Is the CCSD density matrix that of any state? Cyclopentadienone (C₅H₄O) with C1–O at 1.7 Å, (10e, 10o)

The model geometry is planar C2v, with these bond lengths in Å: C1–O 1.20; C1–C2, C1–C5 1.50; C2–C3, C4–C5 1.33; C3–C4 1.48; C2–H1, C5–H4 1.07; C3–H2, C4–H3 1.08. Angles: C5–C1–C2 105°, H1–C2–C1 123°, H2–C3–C2 128°. From there C1–O is set to 1.7 Å, the pieces moving rigidly. H is the Coulomb Hamiltonian of 10 electrons in the 10 natural orbitals of a ¹A₁ CASSCF/6-31G solution, with 16 inner orbitals (9 a₁, 7 b₂) kept full. This finite model is defined by its integrals in double precision, and its lower bounds say nothing about the continuum.

Orbitals (C2v labels; main atomic weights):
1 (a₁): σ(C3–C4); C3/C4 2p 77%, C3/C4 2s 20%
2 (b₁): π(C–C); C3/C4 2p 49%, C2/C5 2p 39%
3 (a₁): σ(C1–O); O 2p 60%, C1 2p 29%
4 (a₂): π(C2–C3, C4–C5); C2/C5 2p 65%, C3/C4 2p 35%
5 (b₁): π(C1–O); O 2p 60%, C1 2p 28%
6 (b₁): mixed π; O 2p 37%, C1 2p 36%
7 (a₁): σ*(C1–O); O 2p 39%, C1 2p 36%
8 (b₁): π*(C–C); C2/C5 2p 55%, C1 2p 23%
9 (a₂): π*(C–C); C3/C4 2p 65%, C2/C5 2p 35%
10 (b₂): σ*(C3–C4); C3/C4 2p 62%, C3/C4 2s 34%

The determinant Φ with occupations |2222200000⟩ lies at −266.1878 hartree. E is H's lowest singlet eigenvalue, in millihartree (mEh) from there, and −E will be called the correlation energy. Which positivity conditions do the CCSD moments break, and does that take the CCSD energy below E?

Energy bounds are rounded outwards (lower ones down, upper ones up), and the Hartree–Fock, MP2, CCSD and CCSD(T) energies towards E. The bounds' gaps, and the percentages that follow, come from the printed numbers.

⟨H⟩ is linear in the one- and two-electron density matrices (the moments), so its minimum under conditions that every state obeys is a lower bound, here certified in interval arithmetic. The minimizing moments are called the optimum. With annihilators a, occupations n = a†a and their total N, ⟨B†B⟩ ≥ 0 for any linear combination B of monomials aa (D), a†a† (Q) or a†a (G). For aaa (T1) or a†aa (T2), the three-electron terms cancel in ⟨B†B + BB†⟩ ≥ 0. The moments are spin-invariant, and obey the sum rules ⟨X(N − 10)⟩ = ⟨XS_z⟩ = 0 for X = 1 or a†a.

Full CI (4,960 ¹A₁ functions) gives a state Ψ with the leading weights |2222200000⟩ 0.728, |2222020000⟩ 0.10, |2212111000⟩ 0.025, |2202202000⟩ 0.020, |2121200110⟩ 0.015, |2121210010⟩ 0.012. Ψ proves E ≤ −245.08 and is numerically exact, so a lower bound's gap to that is its own slack. MP2, CCSD (iterated from the CISD amplitudes) and CCSD(T) are floating-point values for the same H, on the restricted Hartree–Fock solution that Φ relaxes to. Its HOMO–LUMO gap is 0.36 hartree. In mEh from Φ, it lies at −9.18, MP2 at −168.50, CCSD at −233.97 and CCSD(T) at −246.42.

The CCSD moments are symmetrized matrix elements between its left (Λ) and right states. They obey the sum rules and give its energy, but since the two states differ, squares need not be positive. Like the optima, they are uncertified. In this selection, n with no arrow counts both spins, and S is an orbital's spin.
rounded mean of | Ψ | CCSD | DQG+T1+T2 | DQG
n₁ | 1.980 | 1.981 | 1.979 | 1.972
n₂ | 1.932 | 1.935 | 1.930 | 1.926
n₃ | 1.901 | 1.910 | 1.894 | 1.886
n₄ | 1.885 | 1.891 | 1.878 | 1.843
n₅ | 1.702 | 1.754 | 1.703 | 1.675
n₆ | 0.322 | 0.268 | 0.325 | 0.377
n₇ | 0.100 | 0.090 | 0.106 | 0.114
n₈ | 0.088 | 0.083 | 0.090 | 0.099
n₉ | 0.072 | 0.068 | 0.074 | 0.080
n₁₀ | 0.020 | 0.019 | 0.020 | 0.027
a†₆↑a†₆↓a₅↓a₅↑ | −0.301 | −0.277 | −0.298 | −0.316
a†₇↑a†₇↓a₃↓a₃↑ | −0.169 | −0.164 | −0.174 | −0.182
a†₈↑a†₈↓a₄↓a₄↑ | −0.110 | −0.107 | −0.112 | −0.138
S₂·S₄ | −0.022 | −0.022 | −0.022 | −0.027
S₃·S₅ | −0.019 | −0.022 | −0.019 | −0.028

An eigenvalue is the least value of a condition's mean square over B with coefficients of norm 1. For the CCSD moments:
condition | eigenvalue | its operator B
D | −0.0022 | 0.63 a₇↓a₇↑ − 0.41 a₈↓a₆↑ + 0.41 a₈↑a₆↓ − 0.40 a₆↓a₆↑ − 0.18 a₈↓a₈↑ + …
Q | −0.0023 | 0.66 a†₅↑a†₅↓ − 0.65 a†₃↑a†₃↓ + 0.21 a†₆↑a†₆↓ − 0.15 a†₂↑a†₅↓ + 0.15 a†₂↓a†₅↑ + …
G | −0.0061 | 0.56 a†₃↑a₇↑ + 0.56 a†₃↓a₇↓ − 0.37 a†₅↑a₆↑ − 0.37 a†₅↓a₆↓ − 0.14 a†₅↑a₈↑ + …
T1 | −0.0022 | 0.39 a₇↑a₅↓a₅↑ + 0.39 a₇↑a₆↓a₅↑ − 0.38 a₆↓a₅↑a₃↑ − 0.33 a₇↑a₆↑a₅↓ − 0.31 a₆↓a₆↑a₃↑ + …
T2 | −0.0090 | 0.38 n₆↑a₅↑ + 0.31 n₆↓a₅↑ − 0.28 a†₅↓a₆↓a₆↑ − 0.23 n₆↓a₆↑ − 0.22 n₅↓a₅↑ + …

CCSD violates D, for example on orbitals 3 [σ(C1–O)] and 7 [σ*(C1–O)]. Take B₁ = a₃↓a₃↑ and B₂ = a₇↓a₇↑.
rounded mean of | Ψ | CCSD
B₁†B₁ = n₃↑n₃↓ | 0.9334 | 0.9381
B₂†B₂ = n₇↑n₇↓ | 0.0329 | 0.0280
B₁†B₂ = a†₃↑a†₃↓a₇↓a₇↑ | −0.1691 | −0.1638
In the last column the cross term's size exceeds the Cauchy–Schwarz limit √(0.9381×0.0280) = 0.1621. For B = B₁ + 6B₂, ⟨B†B⟩ = 0.9381 + 36×0.0280 − 12×0.1638 = −0.0195, against 0.0886 in Ψ.

CCSD violates Q, for example on orbitals 3 [σ(C1–O)] and 7 [σ*(C1–O)]. Take B₁ = a†₇↑a†₇↓ and B₂ = a†₃↑a†₃↓.
rounded mean of | Ψ | CCSD
B₁†B₁ = (1−n₇↑)(1−n₇↓) = 1 − n₇↑ − n₇↓ + n₇↑n₇↓ | 0.9332 | 0.9379
B₂†B₂ = (1−n₃↑)(1−n₃↓) = 1 − n₃↑ − n₃↓ + n₃↑n₃↓ | 0.0327 | 0.0278
B₁†B₂ = a₇↓a₇↑a†₃↑a†₃↓ = a†₃↑a†₃↓a₇↓a₇↑ | −0.1691 | −0.1638
In the last column the cross term's size exceeds the Cauchy–Schwarz limit √(0.9379×0.0278) = 0.1615. For B = B₁ + 6B₂, ⟨B†B⟩ = 0.9379 + 36×0.0278 − 12×0.1638 = −0.0269, against 0.0812 in Ψ.

CCSD violates G, for example on orbitals 3 [σ(C1–O)], 5 [π(C1–O)], 6 [mixed π] and 7 [σ*(C1–O)]. Take B₁ = a†₇↑a₃↓, B₂ = a†₅↑a₆↓ and B₃ = a†₃↑a₇↓.
rounded mean of | Ψ | CCSD
B₁†B₁ = n₃↓(1−n₇↑) = n₃↓ − n₃↓n₇↑ | 0.9370 | 0.9426
B₂†B₂ = (1−n₅↑)n₆↓ = n₆↓ − n₅↑n₆↓ | 0.1294 | 0.1030
B₃†B₃ = (1−n₃↑)n₇↓ = n₇↓ − n₃↑n₇↓ | 0.0364 | 0.0326
B₁†B₂ = a†₃↓a₇↑a†₅↑a₆↓ = −a†₃↓a†₅↑a₇↑a₆↓ | 0.0603 | 0.0657
B₁†B₃ = a†₃↓a₇↑a†₃↑a₇↓ = −a†₃↑a†₃↓a₇↓a₇↑ | 0.1691 | 0.1638
B₂†B₃ = a†₆↓a₅↑a†₃↑a₇↓ = −a†₃↑a†₆↓a₇↓a₅↑ | 0.0303 | 0.0339
For B = B₁ + B₂ − 6B₃, the last column gives ⟨B†B⟩ = 0.9426 + 0.1030 + 36×0.0326 + 2×0.0657 − 12×0.1638 − 12×0.0339 = −0.0218, against 0.1046 in Ψ.

CCSD violates T1, for example on orbitals 2 [π(C–C)], 3 [σ(C1–O)], 5 [π(C1–O)] and 7 [σ*(C1–O)]. Take B₁ = a₇↓a₃↑a₂↑, B₂ = a₇↑a₅↓a₃↑ and B₃ = a₇↓a₅↑a₃↑ (braces are anticommutators).
rounded mean of | Ψ | CCSD
{B₁†, B₁} = n₂↑n₃↑n₇↓ + (1−n₂↑)(1−n₃↑)(1−n₇↓) = 1 − n₂↑ − n₃↑ − n₇↓ + n₂↑n₃↑ + n₂↑n₇↓ + n₃↑n₇↓ | 0.01292 | 0.01199
{B₂†, B₂} = n₃↑n₅↓n₇↑ + (1−n₃↑)(1−n₅↓)(1−n₇↑) | 0.00828 | 0.01045
{B₃†, B₃} = n₃↑n₅↑n₇↓ + (1−n₃↑)(1−n₅↑)(1−n₇↓) | 0.00425 | 0.00213
{B₁†, B₂} = −[n₃↑ + (1−n₃↑)]a†₂↑a†₇↓a₇↑a₅↓ = −a†₂↑a†₇↓a₇↑a₅↓ | 0.00116 | 0.00125
{B₁†, B₃} = −[n₃↑n₇↓ − (1−n₃↑)(1−n₇↓)]a†₂↑a₅↑ = (1 − n₃↑ − n₇↓)a†₂↑a₅↑ | −0.00207 | −0.00233
{B₂†, B₃} = [n₃↑ + (1−n₃↑)]a†₅↓a†₇↑a₇↓a₅↑ = a†₅↓a†₇↑a₇↓a₅↑ | 0.00454 | 0.00459
For B = B₁ − 2B₂ + 4B₃, the last column gives ⟨B†B + BB†⟩ = 0.01199 + 4×0.01045 + 16×0.00213 − 4×0.00125 − 8×0.00233 − 16×0.00459 = −0.00921, against 0.02020 in Ψ.

CCSD violates T2, for example on orbitals 2 [π(C–C)], 3 [σ(C1–O)], 5 [π(C1–O)] and 7 [σ*(C1–O)]. Take B₁ = a†₇↓a₇↑a₅↑, B₂ = a†₃↓a₃↑a₂↑ and B₃ = a†₃↓a₅↑a₃↑, with {B₁†, B₂} = 0.
rounded mean of | Ψ | CCSD
{B₁†, B₁} = n₅↑n₇↑(1−n₇↓) + (1−n₅↑)(1−n₇↑)n₇↓ = n₇↓ + n₅↑n₇↑ − n₅↑n₇↓ − n₇↑n₇↓ | 0.02150 | 0.02164
{B₂†, B₂} = n₂↑n₃↑(1−n₃↓) + (1−n₂↑)(1−n₃↑)n₃↓ | 0.01632 | 0.01638
{B₃†, B₃} = n₃↑(1−n₃↓)n₅↑ + (1−n₃↑)n₃↓(1−n₅↑) | 0.00442 | 0.00230
{B₁†, B₃} = −[n₅↑ + (1−n₅↑)]a†₃↓a†₇↑a₇↓a₃↑ = −a†₃↓a†₇↑a₇↓a₃↑ | 0.00848 | 0.00642
{B₂†, B₃} = −[n₃↑(1−n₃↓) − (1−n₃↑)n₃↓]a†₂↑a₅↑ = −(n₃↑ − n₃↓)a†₂↑a₅↑ | −0.00266 | −0.00303
For B = 2B₁ − B₂ − 6B₃, the last column gives ⟨B†B + BB†⟩ = 4×0.02164 + 0.01638 + 36×0.00230 − 24×0.00642 − 12×0.00303 = −0.00470, against 0.02600 in Ψ.

The lower bounds L are:
conditions | L | gap over −E | seconds
DQ | −3091.60 | 1161% | 0.3
DQG | −275.10 | 12% | 0.5
DQG+T1 | −258.13 | 5.3% | 1.4
DQG+T1+T2 | −247.79 | 1.1% | 11
Each comes with an identity ⟨H⟩ − L = a sum of squares, which holds for any moments that obey the sum rules. Split by condition, the certificates found give, in mEh:
certificate | moments | D | Q | G | T1 | T2 | rounding | ⟨H⟩ − L
DQ | Ψ | 1375.55 | 1470.96 | – | – | – | 0.01 | 2846.52
DQ | CCSD | 1373.93 | 1483.69 | – | – | – | 0.01 | 2857.63
DQG | Ψ | 5.36 | 2.94 | 21.71 | – | – | 0.01 | 30.02
DQG | CCSD | 5.86 | 3.90 | 31.37 | – | – | 0.00 | 41.13
DQG+T1 | Ψ | 0.91 | 0.74 | 5.80 | 5.59 | – | 0.01 | 13.05
DQG+T1 | CCSD | 0.65 | 0.89 | 16.70 | 5.92 | – | 0.00 | 24.16
DQG+T1+T2 | Ψ | 0.02 | 0.06 | 1.06 | 0.02 | 1.54 | 0.01 | 2.71
DQG+T1+T2 | CCSD | 0.06 | 0.21 | 6.24 | 0.04 | 7.27 | 0.00 | 13.82

CCSD is at least 11.11 mEh above E (about 4.5% of −E), although no state has its moments. CCSD(T) lies within the last pair of printed bounds, which do not say on which side of E it is. MP2 is at least 76.58 mEh above E (about 31% of −E).